Raising a lower bound with T1 and T2 operators, a few at a time: 6 electrons in 5 orbitals of [F···CH₃···SH]⁻ with C 1.43 Å from F and 3.01 Å from S

The reacting complex [F···CH₃···SH]⁻, with C 1.43 Å from F and 3.01 Å from S, in a straight line. Bond lengths in Å: C–H3 1.08. We keep 6 electrons in 5 delocalized RHF/6-31G* orbitals, named by their main parts, and freeze the other 30. Filled in the mean field: 1 = σ(C–F), 2 = σ(C–H3) + p(F), 3 = σ(C–H3) − p(F). Empty: 4 = σ*(C–F), 5 = σ*(C–H3).

Let a_p and b_p remove an up and a down electron from orbital p, and E_pq = a_p†a_q + b_p†b_q. Then H = Σ h_pq E_pq + ½ Σ (pq|rs) (E_pq E_rs − δ_qr E_ps) is defined by these rounded integrals, with h_pq = h_qp and (pq|rs) = (qp|rs) = (rs|pq). Any others are set to zero. That can drop small repulsion integrals, apart from their mean field, which we add to h. With that and the rounding, this H is only a model of the active space. Energies are in millihartree.
h11 = −3911, h22 = −2772, h33 = −3197, h44 = −2452, h55 = −1702, h12 = 217, h13 = 117, h14 = 338, h15 = −20, h23 = 302, h24 = −204, h25 = −214, h34 = −78, h35 = −137, h45 = −186
(11|11) = 854, (11|22) = 488, (11|33) = 661, (11|44) = 643, (11|55) = 415, (22|22) = 568, (22|33) = 457, (22|44) = 480, (22|55) = 562, (33|33) = 719, (33|44) = 511, (33|55) = 362, (44|44) = 618, (44|55) = 459, (55|55) = 636
(12|12) = 64, (13|13) = 59, (14|14) = 149, (15|15) = 25, (23|23) = 140, (24|24) = 42, (25|25) = 117, (34|34) = 24, (35|35) = 31, (45|45) = 30
(11|12) = −95, (11|13) = −48, (11|14) = −118, (11|15) = 4, (11|23) = −110, (11|24) = 68, (11|25) = 71, (11|34) = 28, (11|35) = 44, (11|45) = 65, (22|12) = 30, (22|13) = 25, (22|14) = 9, (22|15) = 14, (22|23) = 66, (22|24) = 5, (22|25) = 11, (22|34) = −7, (22|35) = 2, (33|12) = −66, (33|13) = −47, (33|14) = −141, (33|15) = −18, (33|23) = −151, (33|24) = 57, (33|25) = 28, (33|34) = 27, (33|35) = 34, (33|45) = 41, (44|12) = −40, (44|13) = −16, (44|14) = −6, (44|15) = 25, (44|23) = −24, (44|24) = 4, (44|25) = 95, (44|35) = 48, (44|45) = 23, (55|12) = 66, (55|13) = 27, (55|14) = 68, (55|15) = 23, (55|23) = 127, (55|24) = −11, (55|25) = −14, (55|34) = −5, (55|35) = −16, (55|45) = −7
(12|13) = −3, (12|14) = 58, (12|15) = 16, (12|23) = 73, (12|24) = −16, (12|25) = −13, (12|34) = 6, (12|35) = −9, (12|45) = −6, (13|14) = 28, (13|15) = 6, (13|23) = 21, (13|24) = 2, (13|25) = −3, (13|34) = −27, (13|35) = −10, (13|45) = −8, (14|15) = 40, (14|23) = 89, (14|24) = −41, (14|25) = 19, (14|34) = −15, (14|35) = −2, (14|45) = −12, (15|23) = 18, (15|24) = −4, (15|25) = 35, (15|34) = −2, (15|35) = 15, (15|45) = 10, (23|24) = −37, (23|25) = −17, (23|34) = −8, (23|35) = −19, (23|45) = −24, (24|25) = −15, (24|34) = 8, (24|35) = −5, (24|45) = 26, (25|34) = −8, (25|35) = 57, (25|45) = 7, (34|45) = 12, (35|45) = 5

E₀ is the lowest energy of this finite-basis H for N↑ = 3 up and N↓ = 3 down electrons. Write u_p = a_p†a_p and d_p = b_p†b_p for the occupations. ⟨H⟩ is linear in the moments, the expectation values of normal-ordered products, which make up the reduced density matrices (RDMs). As H is real, we can take the state to be real, so that a product and its adjoint have the same moment. We also average every state over exchanging up and down, so that ⟨d1⟩ = ⟨u1⟩ and so on. Minimizing ⟨H⟩ over all values of the moments that meet a chosen set of necessary conditions is a semidefinite program, and gives a lower bound (the variational 2-RDM method, or bootstrap).

The N-representability conditions that we impose are:
- Sum rules: ⟨(N↑ − 3)X⟩ = ⟨(N↓ − 3)X⟩ = 0, where X is 1, a_p†a_q or b_p†b_q.
- The square O†O has ⟨O†O⟩ ≥ 0 for every real combination O of the operators in a chosen basis, so that their moment matrix ⟨A†B⟩ is positive semidefinite. It has a block for each way of changing N↑ and N↓, up to exchanging them: a†a (with b†b and 1), a†b, aa, ba, a†a†, a†b†, a and a†. Complete blocks give the P (pair), Q (hole pair) and G (particle–hole) conditions.

For a cubic operator O, the three-body terms cancel in the anticommutator {O†, O} = O†O + OO†, which we take as its square. So ⟨{O†, O}⟩ ≥ 0 is one more condition on the same moments (Erdahl). Cubic operators in the basis get blocks of their own, with entries ⟨{A†, B}⟩. The blocks are a†aa (with b†ba) and b†aa, which if complete give the T2 condition, and aaa and baa, which give T1. As in the T2′ condition, block a†aa can also take linear operators L′ and L″, through ⟨(O + L′)†(O + L′) + (O + L″)(O + L″)†⟩ ≥ 0.

This H is small enough to diagonalize, so we do that first. To make a trial state, we take the main kets of the exact lowest state, and optimize and round their amplitudes. This trial state, which we don't normalize, gives an upper bound. In its kets, pq creates the singlet pair a_p†b_q† + a_q†b_p†, and pp creates a_p†b_p†.
ψ = 1000|11 22 33⟩ − 68|22 33 44⟩ − 66|11 33 55⟩ + 34|11 23 55⟩ − 24|11 33 44⟩ − 24|12 33 44⟩ − 19|11 22 55⟩ − 18|22 33 45⟩ + 17|12 33 55⟩ − 13|11 22 44⟩ + 11|14 22 33⟩ + 10|11 33 45⟩ − 9|13 22 44⟩ − 9|22 33 55⟩ + 8|13 22 55⟩ − 8|14 25 33⟩ + 6|33 44 55⟩ + 5|11 23 44⟩ − 5|11 24 33⟩ − 3|11 22 35⟩ − 3|11 23 45⟩ − 3|23 44 55⟩ + 2|11 25 34⟩ + 2|25 33 44⟩ + |14 22 35⟩ − |14 33 55⟩ + |15 22 33⟩ + |15 33 44⟩ + |22 44 55⟩ + |24 33 55⟩
Its energy is U ≈ −11751.152, and its correlation energy, counted from its first ket, is 30. The orbitals hold 1.99, 1.99, 2.00, 0.01 and 0.02 electrons, each rounded separately. By the gap we mean U minus the lower bound, and by a gain or loss a rise or fall of the lower bound. We also use E₀ to judge our progress and decide when to stop.

We start with every linear and quadratic operator in the basis. The bound is then −11752.138.

At each step we look for single operators or small groups that would rule out the current minimizer, and shortlist them, mainly by cheap estimates that use ψ. We try each candidate by solving again, and keep the one that raises the bound most per operator. Those that we show or work through are picked afterwards: the winner, and a sample that favours large gains and violations. Choices are made before rounding, and ties or very near ties are broken arbitrarily. Gains, losses and computed bounds follow from the rounded gaps, so a very small gain or loss shows as zero. Moments, matrix entries, weights and other diagnostics are each rounded from unrounded values, so they can disagree in the last digits, or show as zero when small. Numbers are computed in floating point unless they are called proved. Proved bounds are rounded outwards, and the windows between them come from the printed numbers, as do percentages. By the minimizer we mean the optimal moments, taken near their analytic centre if they aren't unique.

In tables, O combines the new operators, and perhaps some already in the basis, so that its square has a negative average at the minimizer.

Steps 1 and 2, showing only what we keep:
step | gap | add | O | ⟨{O†, O}⟩ | in ψ | gain
1 | 0.986 | b4a4a1, b5a5a1, b5a4a2, b4a5a2, b4a5a3 | b4a5a2 − 0.8 b4a4a1 + 0.6 b5a4a2 + 0.5 b4a5a3 + 0.4 b5a5a1 | −0.0015 | 0.00056 | 0.319
2 | 0.667 | b2a2a1 | b5a4a2 − 0.7 b4a4a1 + 0.2 b5a5a1 + 0.2 b4a5a3 − 0.02 b2a2a1 | −0.00016 | 0.00022 | 0.075

If a square averages to −v at the minimizer, forcing it up to zero should raise the bound by about kv²/2, where k is its stiffness. A new operator often gains more than that, since it allows other squares too. One extra solve gives the stiffness of every square: 1/k = gᵀ(∇²Φ)⁻¹g, where g is the gradient of that average with respect to the independent moments, and Φ = −μ Σ log det is the interior-point solver's barrier, summed over the blocks and scalar inequalities, at the central path's point with μ = gap/200.

Step 3. The gap is 0.592. We try 30 candidates, and show 8.
add | lowest eigenvector of the enlarged matrix | eigenvalue −v | eigenvector's square in ψ | k | kv²/2 | gain
b4†a4a1, b4†a4a2, b5†a5a1 | 0.7 b4†a4a1 + 0.6 b5†a5a1 − 0.4 b4†a4a2 | −0.00023 | 0.000034 | 1900000 | 0.050 | 0.039
b3a3a1 | 0.7 b4a4a1 − 0.6 b4a5a2 − 0.3 b4a5a3 + 0.012 b3a3a1 + … | −0.00011 | 0.000093 | 9000000 | 0.054 | 0.080
b2a5a1 | 0.7 b4a5a2 − 0.6 b4a4a1 + 0.3 b4a5a3 − 0.09 b2a5a1 + … | −0.000018 | 0.000082 | 18000000 | 0.003 | 0.008
b4a5a1 | 0.7 b4a5a2 + 0.6 b4a5a1 − 0.3 b4a4a1 + 0.2 b4a5a3 + … | −0.00031 | 0.000073 | 770000 | 0.037 | 0.047
b4a4a2 | 0.9 b5a4a2 − 0.2 b4a4a1 + 0.2 b5a5a1 − 0.09 b4a4a2 + … | −0.000016 | 0.00012 | 1500000 | <0.001 | 0.001
b1a5a2 | 0.8 b4a5a2 − 0.5 b4a4a1 + 0.3 b4a5a3 − 0.07 b1a5a2 + … | −0.000011 | 0.000069 | 18000000 | 0.001 | 0.005
b4a4a3 | 0.7 b4a5a2 − 0.6 b4a4a1 + 0.2 b4a5a3 + 0.06 b4a4a3 + … | −0.000019 | 0.000074 | 35000000 | 0.006 | 0.012
b5a4a3 | 0.8 b5a4a2 + 0.5 b5a4a3 − 0.3 b4a4a1 + 0.2 b5a5a1 + … | −0.00035 | 0.000076 | 860000 | 0.053 | 0.048
We keep b3a3a1, which takes three electrons from σ(C–F) and σ(C–H3) − p(F).

The dual solution is a certificate: it writes ⟨H⟩ as the bound plus nonnegative terms, such as weighted squares. A term's slack is its value in ψ, so the slacks add up to the gap and show where the bound, or ψ, falls short. In a tight certificate, an operator's square can therefore have a large weight only if the operator nearly annihilates ψ. A certificate's split into squares isn't unique, so squares that we quote in different places can come from different splits.

Step 4. The gap is 0.512. We try 30 candidates, and show 8.
Slack in each block or other part of the certificate, leaving out any that rounds to zero: a†a 0.23, a†b 0.05, ba 0.05, a†a† 0.02, a†b† 0.10, baa 0.06.
(a) The minimizer has ⟨u4a2†a3⟩ = −0.0009 (−0.0005 in ψ; coefficient −128 in ⟨H⟩, counting every term with this moment) and ⟨u4⟩ = 0.00772 (0.00742 in ψ). For A = b5a4a2, B = b5a4a3, C = b4a4a1 and D = b5a5a1,
⟨{A†, A}⟩ = 1 − ⟨u2⟩ − ⟨u4⟩ − ⟨u5⟩ + ⟨u2u4⟩ + ⟨u2d5⟩ + ⟨u4d5⟩ = 0.00070
⟨{A†, B}⟩ = −⟨a2†a3⟩ + ⟨u4a2†a3⟩ + ⟨d5a2†a3⟩ = −0.00061, ⟨{B†, B}⟩ = 1 − ⟨u3⟩ − ⟨u4⟩ − ⟨u5⟩ + ⟨u3u4⟩ + ⟨u3d5⟩ + ⟨u4d5⟩ = 0.0013
⟨{A†, C}⟩ = ⟨a1†b4†b5a2⟩ = 0.00025, ⟨{B†, C}⟩ = ⟨a1†b4†b5a3⟩ = 0.00023, ⟨{C†, C}⟩ = 1 − ⟨u1⟩ − 2⟨u4⟩ + ⟨u1u4⟩ + ⟨u1d4⟩ + ⟨u4d4⟩ = 0.0018
⟨{A†, D}⟩ = ⟨a1†a5†a4a2⟩ = −0.00211, ⟨{B†, D}⟩ = ⟨a1†a5†a4a3⟩ = −0.0005, ⟨{C†, D}⟩ = ⟨a4†b4†b5a5⟩ = 0.0017, ⟨{D†, D}⟩ = 1 − ⟨u1⟩ − 2⟨u5⟩ + ⟨u1u5⟩ + ⟨u1d5⟩ + ⟨u5d5⟩ = 0.0112
So O = A + 0.5B − 0.4C + 0.3D has ⟨{O†, O}⟩ = −0.00041, against 0.00025 in ψ.
Adding b5a4a3 would give the enlarged matrix the lowest eigenvalue −0.00032, whose eigenvector's square has stiffness 770000, which suggests a gain of 0.039. It gains 0.035.
(b) The minimizer has ⟨u1u5⟩ = 0.0067 (0.0075 in ψ) and ⟨u4d4⟩ = 0.00697 (0.00669 in ψ). For A = b4†a4a1, B = b5†a5a1 and C = b4†a4a2,
⟨{A†, A}⟩ = ⟨u4⟩ + ⟨u1u4⟩ − ⟨u1d4⟩ − ⟨u4d4⟩ = 0.00056
⟨{A†, B}⟩ = −⟨a4†b5†b4a5⟩ = −0.00055, ⟨{B†, B}⟩ = ⟨u5⟩ + ⟨u1u5⟩ − ⟨u1d5⟩ − ⟨u5d5⟩ = 0.00047
⟨{A†, C}⟩ = ⟨u4a1†a2⟩ − ⟨d4a1†a2⟩ = 0.00057, ⟨{B†, C}⟩ = 0, ⟨{C†, C}⟩ = ⟨u4⟩ + ⟨u2u4⟩ − ⟨u2d4⟩ − ⟨u4d4⟩ = 0.0007
So O = A + 0.8B − 0.6C has ⟨{O†, O}⟩ = −0.00045, against 0.000074 in ψ.
Adding b4†a4a1, b4†a4a2 and b5†a5a1 would give eigenvalue −0.00022 and stiffness 1500000, so we expect 0.036. They gain 0.031, though none of them helps alone.
Gains from other candidates: b4†a4a1 and b5†a5a1 → 0.002; b2a3a1 → 0.005; b4a5a1 → 0.029; b4a5a1, b4a4a2 and b2a5a4 → 0.099; b1a3a2 → 0.011; b2a3a2 → 0.000.
We keep b5a4a3, which takes three electrons from σ(C–H3) − p(F), σ*(C–F) and σ*(C–H3). Since b5a4a3 takes an electron from the nearly empty σ*(C–F), and its adjoint puts an electron into the nearly full σ(C–H3) − p(F), both nearly annihilate ψ, and its square averages to only 0.0006 there. The new certificate has b5a4a3 in the square of b5a4a2 − 0.58 b4a4a1 + 0.43 b5a4a3 + 0.19 b5a5a1 + …, with weight 174, and its cross terms with b5a4a3 supply 152 of the coefficient 508 of ⟨d5a2†a3⟩ in ⟨H⟩.

Step 5. The gap is 0.477. We try 32 candidates, and show 6.
Terms with most slack, taking at most one from each block: the square of a1†a4 + b1†b4 + 0.68 u5 − 0.78 + … with weight 148 has 0.12; the square of b4a5a2 − 0.97 b4a4a1 + 0.41 b4a5a3 + 0.28 b5a4a2 + … with weight 470 has 0.06; the square of a1†b4† + a4†b1† + 0.76 a2†b5† + 0.76 a5†b2† + … with weight 45 has 0.05.
The minimizer has ⟨u4d5⟩ = 0.0015 (0.0006 in ψ). For A = b5†a5a4, B = b1†a5a2 and C = b5†a4a2,
⟨{A†, A}⟩ = ⟨u5⟩ + ⟨u4u5⟩ − ⟨u4d5⟩ − ⟨u5d5⟩ = 0.00002
⟨{A†, B}⟩ = −⟨a1†b4†b2a5⟩ = 0.00043, ⟨{B†, B}⟩ = ⟨u1⟩ − ⟨u1d2⟩ − ⟨u1d5⟩ + ⟨u2u5⟩ = 0.0013
⟨{A†, C}⟩ = −⟨u4a2†a5⟩ + ⟨d5a2†a5⟩ = 0.00061, ⟨{B†, C}⟩ = −⟨a1†b4†b5a5⟩ = 0.0000, ⟨{C†, C}⟩ = ⟨u5⟩ + ⟨u2u4⟩ − ⟨u2d5⟩ − ⟨u4d5⟩ = 0.010
So O = A − 0.3B − 0.1C has ⟨{O†, O}⟩ = −0.00014, against 0.00016 in ψ.
Adding b1†a5a2, b5†a4a2 and b5†a5a4 would give eigenvalue −0.00014 and stiffness 2400000, so we expect 0.024. They gain 0.022, though none of them helps alone.
Other candidates:
add | eigenvector | −v | in ψ | k | kv²/2 | gain
b3a2a1 | 0.7 b5a4a2 − 0.5 b4a5a2 + 0.3 b5a4a3 + 0.006 b3a2a1 + … | −0.000023 | 0.000045 | 18000000 | 0.005 | 0.006
b4a5a1 | 0.7 b4a5a2 + 0.5 b4a5a1 − 0.3 b4a4a1 + 0.3 b4a5a3 + … | −0.00015 | 0.000065 | 1200000 | 0.014 | 0.021
b4a5a1, b4a4a2 | 0.6 b4a4a1 − 0.5 b4a5a1 − 0.5 b4a5a2 − 0.2 b4a4a2 + … | −0.00025 | 0.000074 | 1000000 | 0.031 | 0.061
b4a4a2 | 0.8 b4a4a1 − 0.4 b4a5a2 + 0.3 b5a4a2 − 0.2 b4a4a2 + … | −0.000091 | 0.00010 | 3500000 | 0.014 | 0.030
b4a4a3 | 0.7 b4a5a2 − 0.6 b4a4a1 + 0.3 b4a5a3 + 0.08 b4a4a3 + … | −0.000035 | 0.000059 | 29000000 | 0.018 | 0.024
We keep b4a5a1 and b4a4a2. Since b4a4a2 takes an electron from the nearly empty σ*(C–F), and its adjoint puts an electron into the nearly full σ(C–H3) + p(F), both nearly annihilate ψ, and its square averages to only 0.011 there. The new certificate has b4a4a2 in the square of b4a4a1 − 0.96 b4a5a2 − 0.4 b4a5a3 − 0.12 b4a4a2 + …, with weight 532, and its cross terms with b4a4a2 supply −133 of the coefficient −160 of ⟨d4a1†a2⟩ in ⟨H⟩.

Step 6. The gap is 0.416. We try 31 candidates, and show 6.
The minimizer has ⟨u4⟩ = 0.00774 (0.00742 in ψ) and ⟨d4a2†a3⟩ = −0.00075 (−0.00044 in ψ; coefficient −96 in ⟨H⟩). For A = b2a5a4, B = b1a5a4, C = b3a5a4 and D = b4a5a2,
⟨{A†, A}⟩ = 1 − ⟨u2⟩ − ⟨u4⟩ − ⟨u5⟩ + ⟨u2d4⟩ + ⟨u2d5⟩ + ⟨u4u5⟩ = 0.00017
⟨{A†, B}⟩ = −⟨a1†a2⟩ + ⟨d4a1†a2⟩ + ⟨d5a1†a2⟩ = −0.00012, ⟨{B†, B}⟩ = 1 − ⟨u1⟩ − ⟨u4⟩ − ⟨u5⟩ + ⟨u1d4⟩ + ⟨u1d5⟩ + ⟨u4u5⟩ = 0.00028
⟨{A†, C}⟩ = −⟨a2†a3⟩ + ⟨d4a2†a3⟩ + ⟨d5a2†a3⟩ = −0.00026, ⟨{B†, C}⟩ = −⟨a1†a3⟩ + ⟨d4a1†a3⟩ + ⟨d5a1†a3⟩ = −0.00016, ⟨{C†, C}⟩ = 1 − ⟨u3⟩ − ⟨u4⟩ − ⟨u5⟩ + ⟨u3d4⟩ + ⟨u3d5⟩ + ⟨u4u5⟩ = 0.00057
⟨{A†, D}⟩ = ⟨a2†b4†b2a4⟩ = −0.00011, ⟨{B†, D}⟩ = ⟨a1†b4†b2a4⟩ = −0.00035, ⟨{C†, D}⟩ = ⟨a2†b4†b3a4⟩ = 0.00002, ⟨{D†, D}⟩ = 1 − ⟨u2⟩ − ⟨u4⟩ − ⟨u5⟩ + ⟨u2u5⟩ + ⟨u2d4⟩ + ⟨u4d5⟩ = 0.0006
So O = A + 0.9B + 0.6C + 0.5D has ⟨{O†, O}⟩ = −0.00036, against 0.00017 in ψ.
Adding b1a5a4, b2a5a4 and b3a5a4 would give eigenvalue −0.00028 and stiffness 1400000, so we expect 0.055. They gain 0.089, and separately they gain 0.005, 0.031 and 0.001.
Other candidates:
add | eigenvector | −v | in ψ | k | kv²/2 | gain
b1†a5a2, b5†a5a4 | b5†a5a4 − 0.3 b1†a5a2 | −0.000062 | 0.00010 | 2000000 | 0.004 | 0.004
b1a2a1 | 0.8 b5a4a2 + 0.3 b4a5a2 + 0.3 b5a4a3 − 0.011 b1a2a1 + … | −0.000040 | 0.000065 | 3900000 | 0.003 | 0.008
b2a4a3 | 0.7 b4a4a1 − 0.6 b5a4a2 − 0.3 b4a5a2 − 0.03 b2a4a3 + … | −0.0000069 | 0.000034 | 52000000 | 0.001 | 0.005
b4a4a3 | 0.8 b4a4a1 − 0.4 b4a5a2 + 0.3 b5a4a2 − 0.1 b4a4a3 + … | −0.000054 | 0.000064 | 7600000 | 0.011 | 0.027
b2a5a4 | 0.7 b2a5a4 − 0.6 b4a4a1 + 0.3 b4a5a2 + 0.2 b4a5a1 + … | −0.00016 | 0.000045 | 1200000 | 0.015 | 0.031
We keep b2a5a4, which takes three electrons from σ(C–H3) + p(F), σ*(C–F) and σ*(C–H3).

Step 7. The gap is 0.385. We try 29 candidates, and show 8.
The minimizer has ⟨u4d5⟩ = 0.0013 (0.0006 in ψ). For A = b5†a5a4, B = b1†a4a1 and C = b1†a5a2,
⟨{A†, A}⟩ = ⟨u5⟩ + ⟨u4u5⟩ − ⟨u4d5⟩ − ⟨u5d5⟩ = 0.00012
⟨{A†, B}⟩ = ⟨a1†b5†b1a5⟩ = −0.00020, ⟨{B†, B}⟩ = ⟨u1⟩ + ⟨u1u4⟩ − ⟨u1d1⟩ − ⟨u1d4⟩ = 0.0010
⟨{A†, C}⟩ = −⟨a1†b4†b2a5⟩ = 0.00034, ⟨{B†, C}⟩ = ⟨a1†a4†a5a2⟩ = 0.00064, ⟨{C†, C}⟩ = ⟨u1⟩ − ⟨u1d2⟩ − ⟨u1d5⟩ + ⟨u2u5⟩ = 0.0013
So O = A + 0.4B − 0.4C has ⟨{O†, O}⟩ = −0.00015, against 0.00011 in ψ.
Adding b1†a4a1, b1†a5a2 and b5†a5a4 would give eigenvalue −0.00012 and stiffness 1000000, so we expect 0.007. They gain 0.006, though none of them helps alone.
Other candidates:
add | eigenvector | −v | in ψ | k | kv²/2 | gain
b1a3a1 | 0.5 b4a4a1 + 0.5 b5a4a2 − 0.4 b2a5a4 − 0.016 b1a3a1 + … | −0.000090 | 0.00011 | 1400000 | 0.006 | 0.007
b5a4a1 | 0.6 b5a4a1 + 0.5 b5a4a2 + 0.3 b5a4a3 + 0.3 b2a5a4 + … | −0.00014 | 0.000063 | 920000 | 0.009 | 0.018
b1a5a2 | 0.7 b4a4a1 − 0.6 b4a5a2 − 0.3 b4a5a3 + 0.1 b1a5a2 + … | −0.000022 | 0.000055 | 18000000 | 0.004 | 0.011
b2a5a2 | 0.7 b4a4a1 − 0.6 b4a5a2 − 0.3 b4a5a3 − 0.1 b2a5a2 + … | −0.000021 | 0.000044 | 8500000 | 0.002 | 0.005
b4a4a3 | 0.8 b4a4a1 − 0.5 b2a5a4 − 0.2 b4a4a2 − 0.1 b4a4a3 + … | −0.000075 | 0.00010 | 3100000 | 0.009 | 0.024
b3a5a4 | 0.8 b2a5a4 + 0.4 b3a5a4 − 0.3 b4a4a1 + 0.3 b4a5a1 + … | −0.000089 | 0.000070 | 2200000 | 0.009 | 0.013
b4a5a4 | 0.6 b4a5a2 − 0.6 b4a4a1 + 0.3 b2a5a4 − 0.015 b4a5a4 + … | −0.00014 | 0.00010 | 1500000 | 0.015 | 0.031
We keep b4a5a4, which takes three electrons from σ*(C–F) and σ*(C–H3).

Step 8. The gap is 0.354. We try 31 candidates.
As a check, we then solve for each operator not yet in block baa, with these gains: b1a2a1 → 0.005; b3a2a1 → 0.006; b4a2a1 → 0.002; b5a2a1 → 0.000; b1a3a1 → 0.009; b2a3a1 → 0.025; b4a3a1 → 0.000; b5a3a1 → 0.000; b1a4a1 → 0.000; b2a4a1 → 0.002; b3a4a1 → 0.001; b5a4a1 → 0.008; b1a5a1 → 0.002; b2a5a1 → 0.002; b3a5a1 → 0.000; b1a3a2 → 0.014; b2a3a2 → 0.002; b3a3a2 → 0.014; b4a3a2 → 0.002; b5a3a2 → 0.000; b1a4a2 → 0.002; b2a4a2 → 0.005; b3a4a2 → 0.001; b1a5a2 → 0.000; b2a5a2 → 0.002; b3a5a2 → 0.000; b5a5a2 → 0.000; b1a4a3 → 0.000; b2a4a3 → 0.004; b3a4a3 → 0.001; b4a4a3 → 0.028; b1a5a3 → 0.000; b2a5a3 → 0.000; b3a5a3 → 0.000; b5a5a3 → 0.004; b1a5a4 → 0.008; b3a5a4 → 0.028; b5a5a4 → 0.002.
The best of these is also the best of our candidates. We keep b4a4a3, which takes three electrons from σ(C–H3) − p(F) and σ*(C–F).

Step 9. The gap is 0.326. We try 30 candidates, and show 10.
Slack by part: a†a 0.157, a†b 0.017, ba 0.024, a†a† 0.016, a†b† 0.064, baa 0.048.
Terms with most slack: the square of a1†a4 + b1†b4 − 0.72 a2†a5 − 0.81 + … with weight 191 has 0.09; the square of b4a4a1 − 0.89 b4a5a2 − 0.39 b4a5a3 − 0.24 b5a4a2 + … with weight 605 has 0.028.
The minimizer has ⟨u4⟩ = 0.00770 (0.00742 in ψ) and ⟨d4a2†a3⟩ = −0.00075 (−0.00044 in ψ; coefficient −96 in ⟨H⟩). For A = b2a5a4, B = b3a5a4 and C = b4a5a1,
⟨{A†, A}⟩ = 1 − ⟨u2⟩ − ⟨u4⟩ − ⟨u5⟩ + ⟨u2d4⟩ + ⟨u2d5⟩ + ⟨u4u5⟩ = 0.000278
⟨{A†, B}⟩ = −⟨a2†a3⟩ + ⟨d4a2†a3⟩ + ⟨d5a2†a3⟩ = −0.000344, ⟨{B†, B}⟩ = 1 − ⟨u3⟩ − ⟨u4⟩ − ⟨u5⟩ + ⟨u3d4⟩ + ⟨u3d5⟩ + ⟨u4u5⟩ = 0.00058
⟨{A†, C}⟩ = ⟨a1†b4†b2a4⟩ = −0.000288, ⟨{B†, C}⟩ = ⟨a1†b4†b3a4⟩ = −0.00006, ⟨{C†, C}⟩ = 1 − ⟨u1⟩ − ⟨u4⟩ − ⟨u5⟩ + ⟨u1u5⟩ + ⟨u1d4⟩ + ⟨u4d5⟩ = 0.00083
So O = A + 0.6B + 0.4C has ⟨{O†, O}⟩ = −0.000052, against 0.000062 in ψ.
Adding b3a5a4 would give eigenvalue −0.00015 and stiffness 2700000, so we expect 0.030. It gains 0.032.
Other candidates:
add | eigenvector | −v | in ψ | k | kv²/2 | gain
b1a2a1 | 0.6 b5a4a2 + 0.5 b4a5a2 + 0.3 b4a4a1 − 0.017 b1a2a1 + … | −0.00011 | 0.000078 | 2500000 | 0.015 | 0.012
b4a2a1 | 0.6 b4a4a1 − 0.5 b5a4a2 − 0.4 b4a5a2 + 0.3 b4a2a1 + … | −0.000041 | 0.000065 | 1300000 | 0.001 | 0.003
b5a2a1 | 0.6 b4a4a1 − 0.6 b5a4a2 − 0.3 b4a5a2 + 0.07 b5a2a1 + … | −0.0000067 | 0.000030 | 21000000 | <0.001 | 0.001
b5a2a1, b5a3a1, b5a4a1 | 0.6 b5a4a1 − 0.5 b5a2a1 + 0.3 b5a4a2 − 0.3 b5a3a1 + … | −0.00024 | 0.000056 | 540000 | 0.016 | 0.021
b2a3a1 | 0.7 b4a4a1 − 0.5 b2a5a4 + 0.4 b4a5a1 + 0.01 b2a3a1 + … | −0.000069 | 0.00011 | 3400000 | 0.008 | 0.017
b1a4a1 | 0.6 b5a4a2 − 0.4 b2a5a4 + 0.4 b4a4a1 + 0.2 b1a4a1 + … | −0.000027 | 0.00014 | 3800000 | 0.001 | 0.002
b2a4a1 | 0.6 b4a4a1 + 0.5 b4a5a1 − 0.4 b2a5a4 + 0.2 b2a4a1 + … | −0.000066 | 0.00015 | 1700000 | 0.004 | 0.006
b2a5a1 | 0.6 b4a4a1 − 0.5 b4a5a2 − 0.4 b5a4a2 + 0.1 b2a5a1 + … | −0.000017 | 0.000053 | 7800000 | 0.001 | 0.003
b1a4a2 | 0.8 b5a4a2 + 0.4 b5a4a3 + 0.2 b4a5a2 + 0.2 b1a4a2 + … | −0.000043 | 0.00011 | 2100000 | 0.002 | 0.003
We keep b3a5a4, which takes three electrons from σ(C–H3) − p(F), σ*(C–F) and σ*(C–H3). The new certificate has b3a5a4 in the square of b4a4a1 − 0.83 b2a5a4 − 0.37 b3a5a4 − 0.35 b5a4a2 + …, with weight 243, and its cross terms with b3a5a4 supply 152 of the coefficient 508 of ⟨d5a2†a3⟩ in ⟨H⟩.

Step 10. The gap is 0.294. We try 30 candidates, and show 10.
add | eigenvector | −v | in ψ | k | kv²/2 | gain
b1a2a1 | 0.6 b5a4a2 + 0.4 b4a5a2 − 0.4 b2a5a4 − 0.016 b1a2a1 + … | −0.000089 | 0.000058 | 2200000 | 0.009 | 0.010
b5a2a1 | 0.7 b4a4a1 − 0.5 b5a4a2 − 0.4 b4a5a2 + 0.08 b5a2a1 + … | −0.0000087 | 0.000030 | 18000000 | 0.001 | 0.001
b1a3a1 | 0.6 b4a5a2 + 0.5 b4a5a3 + 0.4 b5a4a2 − 0.023 b1a3a1 + … | −0.000073 | 0.000055 | 2600000 | 0.007 | 0.014
b2a3a1 | 0.6 b4a4a1 − 0.5 b2a5a4 + 0.4 b4a5a1 + 0.009 b2a3a1 + … | −0.000048 | 0.000068 | 6900000 | 0.008 | 0.016
b4a3a1 | 0.8 b4a5a2 + 0.4 b4a5a3 − 0.3 b4a4a1 − 0.07 b4a3a1 + … | −0.0000056 | 0.000044 | 29000000 | <0.001 | 0.001
b2a4a1 | 0.6 b4a4a1 − 0.5 b2a5a4 + 0.4 b4a5a1 + 0.3 b2a4a1 + … | −0.000084 | 0.00013 | 1500000 | 0.005 | 0.010
b2a4a1, b2a4a2 | 0.7 b4a4a1 + 0.5 b2a4a1 + 0.4 b4a5a1 − 0.2 b2a5a4 + … | −0.00017 | 0.00011 | 590000 | 0.009 | 0.024
b5a4a1 | 0.7 b5a4a1 + 0.5 b5a4a2 + 0.3 b5a4a3 + 0.3 b2a5a4 + … | −0.00013 | 0.000056 | 730000 | 0.006 | 0.009
b1a5a1 | 0.7 b4a4a1 − 0.5 b2a5a4 − 0.3 b4a5a2 − 0.03 b1a5a1 + … | −0.0000073 | 0.000047 | 37000000 | 0.001 | 0.003
b1a5a4 | 0.7 b1a5a4 + 0.5 b2a5a4 + 0.4 b3a5a4 + 0.3 b5a4a2 + … | −0.00011 | 0.000024 | 1100000 | 0.007 | 0.013
We keep b2a3a1, which takes three electrons from σ(C–F), σ(C–H3) + p(F) and σ(C–H3) − p(F).

Step 11. The gap is 0.278. We try 30 candidates, and show 8.
add | eigenvector | −v | in ψ | k | kv²/2 | gain
b4a2a1 | 0.6 b4a5a1 − 0.5 b5a4a2 + 0.5 b4a4a1 + 0.4 b4a2a1 + … | −0.000066 | 0.000080 | 1000000 | 0.002 | 0.005
b1a3a1 | 0.5 b4a5a2 + 0.5 b4a5a3 + 0.4 b5a4a2 − 0.024 b1a3a1 + … | −0.000086 | 0.000047 | 2600000 | 0.010 | 0.015
b2a4a1 | 0.6 b4a4a1 − 0.5 b2a5a4 + 0.4 b4a5a1 + 0.3 b2a4a1 + … | −0.00010 | 0.00013 | 1300000 | 0.007 | 0.011
b2a4a1, b1a5a4 | 0.6 b2a5a4 + 0.5 b1a5a4 − 0.5 b4a4a1 + 0.3 b3a5a4 + … | −0.00015 | 0.000073 | 980000 | 0.011 | 0.021
b5a4a1 | 0.7 b5a4a1 + 0.5 b5a4a2 − 0.3 b4a4a1 + 0.3 b5a4a3 + … | −0.00013 | 0.000057 | 700000 | 0.006 | 0.007
b1a5a1 | 0.7 b4a4a1 − 0.5 b2a5a4 − 0.3 b4a5a2 − 0.04 b1a5a1 + … | −0.0000074 | 0.000051 | 34000000 | 0.001 | 0.003
b2a4a2, b2a5a2, b2a5a3 | 0.6 b2a5a2 − 0.6 b4a5a2 − 0.3 b4a5a3 + 0.3 b2a5a3 + … | −0.00025 | 0.00014 | 520000 | 0.016 | 0.024
b5a5a2, b5a5a3 | 0.6 b5a5a2 + 0.4 b5a5a1 + 0.4 b4a5a2 + 0.3 b5a4a2 + … | −0.00020 | 0.000056 | 860000 | 0.017 | 0.027
We keep b1a3a1, which takes three electrons from σ(C–F) and σ(C–H3) − p(F). To see why b4a5a3 and b1a3a1 go together, note that b4a5a3|22 33 45⟩ = −b1a3a1|11 22 33⟩. These kets have amplitudes −18 and 1000 in ψ, so they cancel in b4a5a3 − 0.018 b1a3a1. Its square averages to 0.00026 in ψ, against 0.00058 for b4a5a3 alone.

Step 12. The gap is 0.263. We try 30 candidates, and show 7.
add | eigenvector | −v | in ψ | k | kv²/2 | gain
b4a2a1 | 0.6 b4a5a1 + 0.4 b4a4a1 + 0.4 b4a2a1 − 0.3 b5a4a2 + … | −0.000080 | 0.000078 | 830000 | 0.003 | 0.004
b2a4a1 | 0.6 b4a4a1 − 0.5 b2a5a4 + 0.4 b4a5a1 + 0.3 b2a4a1 + … | −0.000089 | 0.000087 | 1600000 | 0.006 | 0.010
b5a4a1 | 0.6 b5a4a1 + 0.5 b5a4a2 − 0.4 b4a4a1 + 0.3 b5a4a3 + … | −0.00013 | 0.000045 | 710000 | 0.006 | 0.010
b3a3a2 | 0.7 b4a4a1 − 0.4 b4a5a2 − 0.3 b2a5a4 − 0.004 b3a3a2 + … | −0.000016 | 0.000018 | 48000000 | 0.006 | 0.013
b4a3a2 | 0.7 b4a5a2 + 0.5 b4a5a3 + 0.4 b4a5a1 − 0.06 b4a3a2 + … | −0.000015 | 0.000039 | 8400000 | 0.001 | 0.003
b5a5a2, b5a5a3 | 0.6 b5a5a2 + 0.4 b4a5a2 + 0.4 b5a5a1 + 0.3 b5a5a3 + … | −0.00020 | 0.000055 | 780000 | 0.016 | 0.024
b1a5a4 | 0.6 b1a5a4 + 0.5 b2a5a4 + 0.3 b3a5a4 + 0.3 b5a4a2 + … | −0.00010 | 0.000024 | 1300000 | 0.007 | 0.014
We keep b1a5a4, which takes three electrons from σ(C–F), σ*(C–F) and σ*(C–H3).

Step 13. The gap is 0.249. We try 30 candidates, and show 9.
add | eigenvector | −v | in ψ | k | kv²/2 | gain
b3a2a1 | 0.7 b5a4a2 + 0.5 b4a4a1 + 0.3 b5a4a3 + 0.007 b3a2a1 + … | −0.000037 | 0.000057 | 9000000 | 0.006 | 0.006
b5a2a1, b5a3a1 | 0.6 b5a2a1 + 0.6 b4a4a1 + 0.3 b5a3a1 − 0.3 b5a4a2 + … | −0.00011 | 0.000041 | 1200000 | 0.007 | 0.011
b3a4a1 | 0.6 b2a5a4 + 0.5 b5a4a2 + 0.4 b1a5a4 − 0.08 b3a4a1 + … | −0.0000091 | 0.000023 | 17000000 | 0.001 | 0.002
b5a4a1 | 0.6 b5a4a1 − 0.5 b1a5a4 − 0.4 b4a4a1 + 0.2 b5a4a2 + … | −0.000088 | 0.000036 | 610000 | 0.002 | 0.004
b1a3a2 | 0.6 b5a4a2 + 0.5 b4a4a1 − 0.3 b4a5a2 + 0.006 b1a3a2 + … | −0.000020 | 0.000032 | 18000000 | 0.004 | 0.006
b3a3a2 | 0.7 b4a4a1 − 0.4 b4a5a2 − 0.3 b5a4a2 − 0.005 b3a3a2 + … | −0.000018 | 0.000018 | 39000000 | 0.006 | 0.014
b2a4a2, b2a5a2, b3a5a2 | 0.6 b2a5a2 − 0.5 b4a5a2 − 0.3 b2a5a4 + 0.3 b3a5a2 + … | −0.00023 | 0.00010 | 380000 | 0.010 | 0.017
b1a4a3 | 0.8 b5a4a2 + 0.5 b5a4a3 + 0.1 b5a5a1 + 0.08 b1a4a3 + … | −0.0000091 | 0.000046 | 14000000 | 0.001 | 0.001
b5a5a4 | 0.6 b5a4a2 + 0.4 b5a4a3 + 0.3 b4a5a2 + 0.003 b5a5a4 + … | −0.000010 | 0.000042 | 21000000 | 0.001 | 0.003
We keep b3a3a2, which takes three electrons from σ(C–H3) + p(F) and σ(C–H3) − p(F).

Step 14. The gap is 0.235. We try 30 candidates, and show 7.
Slack by part: a†a 0.120, a†b 0.016, ba 0.018, a†a† 0.017, a†b† 0.034, baa 0.030.
Gains from some candidates: b1a4a1 → 0.002; b5a4a1 → 0.004; b1a3a2 → 0.007; b2a3a2 → 0.001; b2a4a2 → 0.006; b2a4a2, b2a5a2 and b3a5a2 → 0.017; b2a5a3 → 0.000.
A larger group can help where its members can't. So when progress is slow, we may also add many of a block's operators at once, and repeatedly drop those that the certificate needs least. Of the groups along the way that are small enough for one step (never over 14) and keep over 15% of the gain that the pruning starts with, we take the one that gains most per operator. Blocks that are hardly violated or lack fewer than four operators are left out. A dash means that the operators added gain too little to be worth pruning, or that pruning left no such group. In block a†aa the pruning starts from only 64 of the missing operators.
block | lowest eigenvalue if complete | missing operators | gain from all | group left by pruning | its gain | per operator
a†aa | −0.00084 | 185 | 0.209 | – | – | –
b†aa | −0.00040 | 50 | 0.177 | b1†a4a1, b1†a5a1, b1†a5a2, b1†a5a3, b2†a5a1, b2†a5a2, b3†a5a1, b3†a5a2, b4†a5a2, b4†a5a3, b5†a2a1, b5†a3a1, b5†a3a2, b5†a5a4 | 0.034 | 0.0024
baa | −0.00039 | 32 | 0.159 | b1a5a1, b2a5a1, b3a5a1, b1a3a2, b2a3a2, b2a4a2, b3a4a2, b1a5a2, b2a5a2, b3a5a2, b5a5a2, b1a5a3, b5a5a3, b5a5a4 | 0.112 | 0.0080
We keep b1a5a1, b2a5a1, b3a5a1, b1a3a2, b2a3a2, b2a4a2, b3a4a2, b1a5a2, b2a5a2, b3a5a2, b5a5a2, b1a5a3, b5a5a3 and b5a5a4.

Step 15. The gap is 0.123. We try 20 candidates, and show 9.
Slack by part: a†a 0.046, a†b 0.007, ba 0.005, a†a† 0.011, a†b† 0.019, baa 0.035.
add | eigenvector | −v | in ψ | k | kv²/2 | gain
b1a2a1 | 0.4 b5a5a2 − 0.4 b5a4a2 − 0.4 b4a5a2 + 0.024 b1a2a1 + … | −0.000024 | 0.000016 | 7400000 | 0.002 | 0.004
b3a2a1 | 0.5 b5a5a2 + 0.5 b5a4a2 + 0.4 b5a5a1 + 0.008 b3a2a1 + … | −0.000033 | 0.000013 | 12000000 | 0.007 | 0.008
b4a3a1 | 0.5 b1a5a2 − 0.4 b4a5a2 + 0.3 b4a5a1 + 0.1 b4a3a1 + … | −0.000024 | 0.000023 | 9000000 | 0.003 | 0.004
b2a4a1 | 0.5 b1a5a4 − 0.4 b4a4a1 + 0.4 b2a5a2 − 0.1 b2a4a1 + … | −0.0000048 | 0.000016 | 27000000 | <0.001 | 0.001
b5a4a1 | 0.7 b5a4a1 − 0.6 b1a5a4 − 0.2 b5a5a2 + 0.2 b5a4a3 + … | −0.000060 | 0.000013 | 1200000 | 0.002 | 0.006
b4a3a2 | 0.7 b1a5a2 + 0.4 b1a5a3 − 0.3 b4a5a3 + 0.07 b4a3a2 + … | −0.000021 | 0.000026 | 14000000 | 0.003 | 0.003
b1a4a2 | 0.6 b5a4a2 − 0.4 b4a5a2 + 0.4 b1a4a2 + 0.3 b5a4a3 + … | −0.000021 | 0.000032 | 2000000 | <0.001 | 0.002
b2a4a3 | 0.4 b4a5a1 − 0.4 b2a5a2 + 0.4 b1a5a2 + 0.03 b2a4a3 + … | −0.0000034 | 0.000027 | 79000000 | <0.001 | 0.001
b3a5a3 | 0.5 b2a5a4 − 0.4 b3a5a2 + 0.4 b5a5a2 − 0.1 b3a5a3 + … | −0.000015 | 0.000027 | 5800000 | 0.001 | 0.002
We keep b3a2a1, which takes three electrons from σ(C–F), σ(C–H3) + p(F) and σ(C–H3) − p(F).

Step 16. The gap is 0.115. We try 19 candidates, and show 8.
Terms with most slack: the square of a1†a4 + b1†b4 + 0.41 a1†a5 + 0.41 b1†b5 + … with weight 371 has 0.026; the square of b2a5a2 + 0.58 b1a5a2 + 0.58 b4a5a2 + 0.57 b3a5a2 + … with weight 232 has 0.010.
add | eigenvector | −v | in ψ | k | kv²/2 | gain
b1a2a1 | 0.6 b5a4a2 + 0.4 b4a5a2 − 0.3 b4a4a3 − 0.024 b1a2a1 + … | −0.000020 | 0.000012 | 5500000 | 0.001 | 0.002
b4a2a1 | 0.4 b1a5a2 + 0.4 b4a5a2 − 0.3 b2a5a1 − 0.2 b4a2a1 + … | −0.000013 | 0.000015 | 11000000 | 0.001 | 0.002
b4a3a1 | 0.5 b1a5a2 − 0.4 b4a5a2 + 0.4 b4a5a1 + 0.1 b4a3a1 + … | −0.000028 | 0.000021 | 8200000 | 0.003 | 0.004
b5a4a1 | 0.7 b5a4a1 − 0.6 b1a5a4 + 0.2 b5a4a3 + 0.2 b5a5a1 + … | −0.000046 | 0.000010 | 1600000 | 0.002 | 0.005
b4a3a2 | 0.7 b1a5a2 + 0.4 b1a5a3 − 0.3 b4a5a3 + 0.07 b4a3a2 + … | −0.000019 | 0.000021 | 18000000 | 0.003 | 0.003
b5a3a2 | 0.7 b1a5a2 − 0.5 b5a5a2 + 0.3 b1a5a3 + 0.2 b5a3a2 + … | −0.000019 | 0.000025 | 10000000 | 0.002 | 0.003
b2a4a3 | 0.5 b2a5a2 + 0.4 b5a5a3 − 0.4 b4a5a1 − 0.03 b2a4a3 + … | −0.0000035 | 0.000022 | 44000000 | <0.001 | 0.001
b2a5a3 | 0.5 b4a5a2 + 0.5 b5a5a3 + 0.4 b2a5a1 − 0.1 b2a5a3 + … | −0.000012 | 0.000013 | 22000000 | 0.002 | 0.003
We keep b5a4a1, which takes three electrons from σ(C–F), σ*(C–F) and σ*(C–H3). The new certificate has b5a4a1 in the square of b2a5a4 − 0.98 b5a4a1 − 0.93 b5a4a2 + 0.77 b1a5a4 + …, with weight 74, and its cross terms with b5a4a1 supply 133 of the coefficient 264 of ⟨d5a1†a2⟩ in ⟨H⟩.

Step 17. The gap is 0.110. We try 20 candidates, and show 9.
add | eigenvector | −v | in ψ | k | kv²/2 | gain
b4a2a1 | 0.5 b1a5a2 − 0.4 b2a5a1 + 0.3 b5a5a2 − 0.2 b4a2a1 + … | −0.0000081 | 0.000016 | 24000000 | 0.001 | 0.001
b4a3a1 | 0.5 b1a5a2 + 0.4 b5a4a1 − 0.4 b4a5a2 + 0.1 b4a3a1 + … | −0.000026 | 0.000020 | 9600000 | 0.003 | 0.004
b5a3a1, b4a3a2, b5a3a2 | 0.6 b5a5a2 − 0.4 b5a3a2 − 0.3 b2a5a1 − 0.3 b4a5a3 + … | −0.000050 | 0.000042 | 1800000 | 0.002 | 0.010
b5a3a1, b5a3a2, b2a5a3 | 0.5 b5a5a2 − 0.5 b1a5a2 − 0.3 b5a3a2 − 0.3 b5a4a1 + … | −0.000048 | 0.000028 | 2800000 | 0.003 | 0.009
b1a4a1 | 0.5 b1a5a4 − 0.4 b5a5a3 − 0.3 b2a5a4 + 0.1 b1a4a1 + … | −0.0000052 | 0.000010 | 14000000 | <0.001 | 0.001
b4a3a2 | 0.6 b1a5a2 + 0.4 b1a5a3 − 0.3 b4a5a3 + 0.07 b4a3a2 + … | −0.000019 | 0.000020 | 17000000 | 0.003 | 0.004
b5a3a2 | 0.6 b1a5a2 − 0.5 b5a5a2 + 0.3 b5a4a1 + 0.2 b5a3a2 + … | −0.000016 | 0.000022 | 11000000 | 0.001 | 0.002
b2a4a3 | 0.5 b5a4a1 − 0.4 b5a5a3 + 0.3 b4a5a1 + 0.03 b2a4a3 + … | −0.0000054 | 0.000018 | 68000000 | 0.001 | 0.002
b3a5a3 | 0.5 b2a5a4 + 0.4 b5a5a2 + 0.3 b5a5a3 − 0.2 b3a5a3 + … | −0.000026 | 0.000031 | 3100000 | 0.001 | 0.002
We keep b4a3a1, which takes three electrons from σ(C–F), σ(C–H3) − p(F) and σ*(C–F).

Step 18. The gap is 0.106. We try 19 candidates, and show 8.
add | eigenvector | −v | in ψ | k | kv²/2 | gain
b5a3a1, b4a3a2, b5a3a2 | 0.5 b5a5a2 − 0.4 b5a4a1 − 0.4 b5a3a2 − 0.3 b1a5a2 + … | −0.000050 | 0.000034 | 1600000 | 0.002 | 0.007
b5a3a1, b5a3a2 | 0.5 b1a5a2 − 0.5 b5a5a2 + 0.3 b2a5a1 + 0.3 b1a5a3 + … | −0.000032 | 0.000021 | 5400000 | 0.003 | 0.006
b2a4a1 | 0.6 b5a4a1 − 0.4 b2a5a4 − 0.2 b5a5a3 + 0.2 b2a4a1 + … | −0.000013 | 0.000021 | 13000000 | 0.001 | 0.002
b5a3a2 | 0.5 b1a5a2 − 0.4 b5a5a2 + 0.4 b2a5a1 + 0.1 b5a3a2 + … | −0.000012 | 0.000018 | 20000000 | 0.001 | 0.002
b1a4a2 | 0.4 b4a5a2 − 0.4 b5a4a2 + 0.4 b2a5a4 − 0.2 b1a4a2 + … | −0.0000058 | 0.000012 | 21000000 | <0.001 | 0.001
b1a4a3 | 0.5 b2a5a2 − 0.4 b5a4a1 + 0.3 b1a5a4 − 0.09 b1a4a3 + … | −0.0000092 | 0.000019 | 36000000 | 0.002 | 0.003
b2a4a3 | 0.4 b5a4a1 − 0.3 b2a5a4 + 0.3 b1a5a2 + 0.03 b2a4a3 + … | −0.0000059 | 0.000018 | 95000000 | 0.002 | 0.002
b2a4a3, b2a5a3, b3a5a3 | 0.4 b5a5a3 + 0.4 b1a5a2 + 0.3 b5a5a2 − 0.3 b2a5a2 + … | −0.000036 | 0.000021 | 4800000 | 0.003 | 0.010
We keep b2a4a3, b2a5a3 and b3a5a3.

Steps 19 and 20, showing only what we keep:
step | gap | add | O | ⟨{O†, O}⟩ | in ψ | gain
19 | 0.096 | b5a3a2 | (no short one found with round coefficients and a sizeable violation) | – | – | 0.004
20 | 0.092 | b5a3a1 | (no short one found with round coefficients and a sizeable violation) | – | – | 0.003

With 40 operators added, the bound is −11751.241 and the gap is 0.089. We stop here, because little is left to gain in this way.

To judge what completing one block would gain, we can add up kv²/2 over the negative eigenvectors that it would have at the last minimizer:
block | lowest eigenvalue | Σ kv²/2 | gain
a†aa | −0.00027 | 0.14 | 0.063
b†aa | −0.000059 | 0.023 | 0.038
aaa | 0 | 0 | 0.000
baa | −0.000029 | 0.005 | 0.013
Completing every cubic block would leave a gap of 0.026.

To see which of the first 18 choices still matter, we take each out of the final basis in turn:
operators | gain when added | loss if removed now
b4a4a1, b5a5a1, b5a4a2, b4a5a2, b4a5a3 | 0.319 | 0.137
b2a2a1 | 0.075 | 0.011
b3a3a1 | 0.080 | 0.019
b5a4a3 | 0.035 | 0.014
b4a5a1, b4a4a2 | 0.061 | 0.017
b2a5a4 | 0.031 | 0.023
b4a5a4 | 0.031 | 0.039
b4a4a3 | 0.028 | 0.008
b3a5a4 | 0.032 | 0.013
b2a3a1 | 0.016 | 0.009
b1a3a1 | 0.015 | 0.010
b1a5a4 | 0.014 | 0.008
b3a3a2 | 0.014 | 0.014
b1a5a1, b2a5a1, b3a5a1, b1a3a2, b2a3a2, b2a4a2, b3a4a2, b1a5a2, b2a5a2, b3a5a2, b5a5a2, b1a5a3, b5a5a3, b5a5a4 | 0.112 | 0.127
b3a2a1 | 0.008 | 0.010
b5a4a1 | 0.005 | 0.006
b4a3a1 | 0.004 | 0.004
b2a4a3, b2a5a3, b3a5a3 | 0.010 | 0.011

Call an orbital full if it holds over 1.5 electrons in ψ, empty if under 0.5, and otherwise half-full. This is what the bound loses when a whole class of operators is taken out of the basis, leaving aside the constant and any linear operators:
takes electrons from | puts them into | operators | loss
full, full, full | – | 8 | 0.119
empty, full, full | – | 15 | 0.108
empty, empty, full | – | 15 | 0.485
empty, empty, empty | – | 2 | 0.047

The sum-of-squares certificate for the conditions that we chose, rounded to rational numbers and verified in exact arithmetic, proves E₀ ≥ −11751.241. These are some of its main squares:
weight | operator | slack
624 | b4a4a1 − 0.34 b4a5a2 − 0.26 b5a4a2 − 0.23 b3a5a4 + … | 0.005
410 | b2a5a4 − 0.6 b5a4a2 + 0.32 b3a5a4 − 0.32 b5a4a3 + … | 0.005
362 | b2a5a2 + 0.45 b3a5a2 − 0.45 b5a5a2 − 0.29 b5a5a1 + … | 0.005
284 | b4a5a2 + 0.54 b4a5a3 + 0.38 b2a5a1 + 0.33 b4a5a1 + … | 0.003
215 | b1a5a2 + 0.5 b1a5a3 + 0.31 b5a4a1 − 0.28 b5a4a2 + … | 0.003
194 | b1a5a4 − 0.76 b5a5a3 + 0.61 b4a5a1 + 0.37 b5a5a2 + … | 0.003

With the trial state, we have proved −11751.241 ≤ E₀ ≤ −11751.151, a window of 0.090, or 0.30% of ψ's correlation energy. Our earlier diagonalization gave E₀ ≈ −11751.177, so the lower bound is off by 0.064 and the upper by 0.026.